The order of the low levels of Li₂⁴⁺ beside two charges −1 (line, R = 0.8 bohr)

Two electrons move in the continuum around fixed point charges: X(1), Li(1), Li(2) and X(2) lie on a line in that order, with spacing R, where R = 0.8. In atomic units Ĥ = h₁ + h₂ + 1/r₁₂, with h = −∇²/2 + 1/r_X(1) − 3/r_Li(1) − 3/r_Li(2) + 1/r_X(2). Energies omit the Coulomb energy among the centres, −2·3/0.8 + 9/0.8 − 2·3/1.6 + 1/2.4 ≈ 0.417. The point group is D∞h, of whose rotations about the z axis only multiples of 45° are used to sort the states. Levels are numbered 1¹Σg⁺, 2¹Σg⁺, … in each sector. How much of their order can be proved?

Bounds are rounded outwards (lower ones down, upper ones up). Gaps come from the printed numbers.

The states of h below −0.43 are counted by the eigenvalues above 1 of its Birman–Schwinger kernel. Expanding that in 2024 Sturmians, with a bound on the rest, shows that eigenvalue number 31 is at most 0.956, so there are only 30: 6×σg + 4×σu + 4×πu + 2×δg + 2×πg + φu + δu. Gaussian orbitals |i⟩ approximate those, and 2×πu + 3×σg + δg + πg + 2×σu more allow for correlation. Bounds on their residuals prove h ≥ Σ eᵢ|i⟩⟨i| − 0.43(1 − P), where P projects on all 43. These are the main ones used below, with their radius about the centre of |charge|, their mean inverse distance from each kind of centre (which shows where they sit) and their e:

orbital | √⟨r²⟩ | ⟨1/r_X(1)⟩ | ⟨1/r_Li(1)⟩ | e
1σg | 0.565 | 0.87 | 2.31 | −7.366
1σu | 0.739 | 0.96 | 2.21 | −4.247
1πu | 1.24 | 0.68 | 1.00 | −2.313
2σg | 1.78 | 0.57 | 0.76 | −1.833
2σu | 2.6 | 0.50 | 0.54 | −1.133
1δg | 2.6 | 0.42 | 0.48 | −0.960
2πu | 3.2 | 0.37 | 0.44 | −0.955
1πg | 2.6 | 0.48 | 0.50 | −0.927
3σg | 3.4 | 0.39 | 0.41 | −0.858
4σg | 3.5 | 0.40 | 0.39 | −0.803

Without repulsion a configuration has its bare energy, the sum of its e. A state with an electron outside P is only known to lie above −7.366 − 0.43 = −7.796, a ceiling on every bound from these orbitals. Bazley's projection restores part of the repulsion: by Cauchy–Schwarz, 1/r₁₂ is at least the operator that is (Q r₁₂ Q)⁻¹ on a set Q of configurations and 0 elsewhere, so that replacement lowers every level. Here Q holds all 1849 products, and the true Ĥ in the same space gives upper bounds (39 s). Each gap is relative to the level's distance below the one-electron ion at −7.364.

level | leading configuration (uncertified) | its bare energy | lower | upper | gap
1¹Σg⁺ | (1σg)² 98% | −7.366 − 7.366 = −14.732 | −13.110 | −13.020 | 1.6%
1³Σu⁺ | 1σg 1σu over 99% | −7.366 − 4.247 = −11.613 | −10.530 | −10.506 | 0.76%
1¹Σu⁺ | 1σg 1σu 97% | −7.366 − 4.247 = −11.613 | −9.853 | −9.695 | 6.8%
1³Πu | 1σg 1πu 97% | −7.366 − 2.313 = −9.679 | −8.834 | −8.821 | 0.89%
1¹Πu | 1σg 1πu 92% | −7.366 − 2.313 = −9.679 | −8.729 | −8.698 | 2.3%
1³Σg⁺ | 1σg 2σg 96% | −7.366 − 1.833 = −9.199 | −8.579 | −8.567 | 1.0%
2¹Σg⁺ | 1σg 2σg 93% | −7.366 − 1.833 = −9.199 | −8.527 | −8.501 | 2.3%
2³Σu⁺ | 1σg 2σu 91% | −7.366 − 1.133 = −8.499 | −8.068 | −8.050 | 2.6%
2¹Σu⁺ | 1σg 2σu 84% | −7.366 − 1.133 = −8.499 | −8.048 | −8.017 | 4.7%
2³Πu | 1σg 2πu 85% | −7.366 − 0.955 = −8.321 | −7.943 | −7.933 | 1.8%
2¹Πu | 1σg 2πu 76% | −7.366 − 0.955 = −8.321 | −7.923 | −7.907 | 2.9%
1³Δg | 1σg 1δg 85% | −7.366 − 0.960 = −8.326 | −7.909 | −7.896 | 2.4%
1¹Δg | 1σg 1δg 84% | −7.366 − 0.960 = −8.326 | −7.909 | −7.895 | 2.6%
2³Σg⁺ | 1σg 3σg 68% | −7.366 − 0.858 = −8.224 | −7.892 | −7.881 | 2.1%
3¹Σg⁺ | 1σg 3σg 72% | −7.366 − 0.858 = −8.224 | −7.881 | −7.867 | 2.8%
1³Πg | 1σg 1πg 80% | −7.366 − 0.927 = −8.293 | −7.879 | −7.866 | 2.6%
1¹Πg | 1σg 1πg 80% | −7.366 − 0.927 = −8.293 | −7.878 | −7.864 | 2.8%
3³Σg⁺ | 1σg 4σg 66% | −7.366 − 0.803 = −8.169 | −7.830 | −7.820 | 2.2%
4¹Σg⁺ | 1σg 4σg 71% | −7.366 − 0.803 = −8.169 | −7.828 | −7.816 | 2.7%

The same calculation puts every other level at −7.796 or above, so exactly 6·1 + 4·2 + 5·3 + 4·6 = 53 states lie lower, counting each level's spin and spatial degeneracy. The proved order is 1¹Σg⁺ < 1³Σu⁺ < 1¹Σu⁺ < 1³Πu < 1¹Πu < 1³Σg⁺ < 2¹Σg⁺ < 2³Σu⁺ < 2¹Σu⁺ < 2³Πu < {2¹Πu, 1³Δg, 1¹Δg} < {2³Σg⁺, 3¹Σg⁺, 1³Πg, 1¹Πg} < {3³Σg⁺, 4¹Σg⁺}, with chains of overlapping enclosures in braces. Within braces, 2³Σg⁺ lies below 1³Πg and 1¹Πg. Repulsion puts 2³Σg⁺ below 1¹Πg, although 1σg 3σg starts 0.069 above 1σg 1πg.

Separate Temple–Lehmann bounds with correlated Gaussians narrow 1¹Σg⁺ to [−13.02657712, −13.02657277], 1³Σu⁺ to [−10.5093190, −10.5092850] and 1¹Σu⁺ to [−9.720326, −9.720217].

Where one configuration makes up at least half of both a triplet and a singlet of the same symmetry, the best of these enclosures test Hund's rule. The means are those of the pure configuration in each spin:

configuration | levels | ⟨r₁₂⟩ | ⟨1/r₁₂⟩ | singlet − triplet | lower level
1σg 1σu | 1³Σu⁺, 1¹Σu⁺ | 1.02, 0.669 | 1.12, 2.05 | [0.7889590, 0.7891020] | triplet
1σg 1πu | 1³Πu, 1¹Πu | 1.31, 1.20 | 0.903, 1.10 | [0.092, 0.136] | triplet
1σg 2σg | 1³Σg⁺, 2¹Σg⁺ | 1.75, 1.73 | 0.665, 0.767 | [0.040, 0.078] | triplet
1σg 2σu | 2³Σu⁺, 2¹Σu⁺ | 2.48, 2.47 | 0.479, 0.517 | [0.002, 0.051] | triplet
1σg 2πu | 2³Πu, 2¹Πu | 3.00, 2.99 | 0.419, 0.457 | [0.010, 0.036] | triplet
1σg 1δg | 1³Δg, 1¹Δg | 2.47, 2.47 | 0.478, 0.483 | [−0.013, 0.014] | undecided
1σg 3σg | 2³Σg⁺, 3¹Σg⁺ | 3.20, 3.19 | 0.394, 0.409 | [0.000, 0.025] | undecided
1σg 1πg | 1³Πg, 1¹Πg | 2.47, 2.47 | 0.489, 0.498 | [−0.012, 0.015] | undecided
1σg 4σg | 3³Σg⁺, 4¹Σg⁺ | 3.30, 3.29 | 0.375, 0.395 | [−0.008, 0.014] | undecided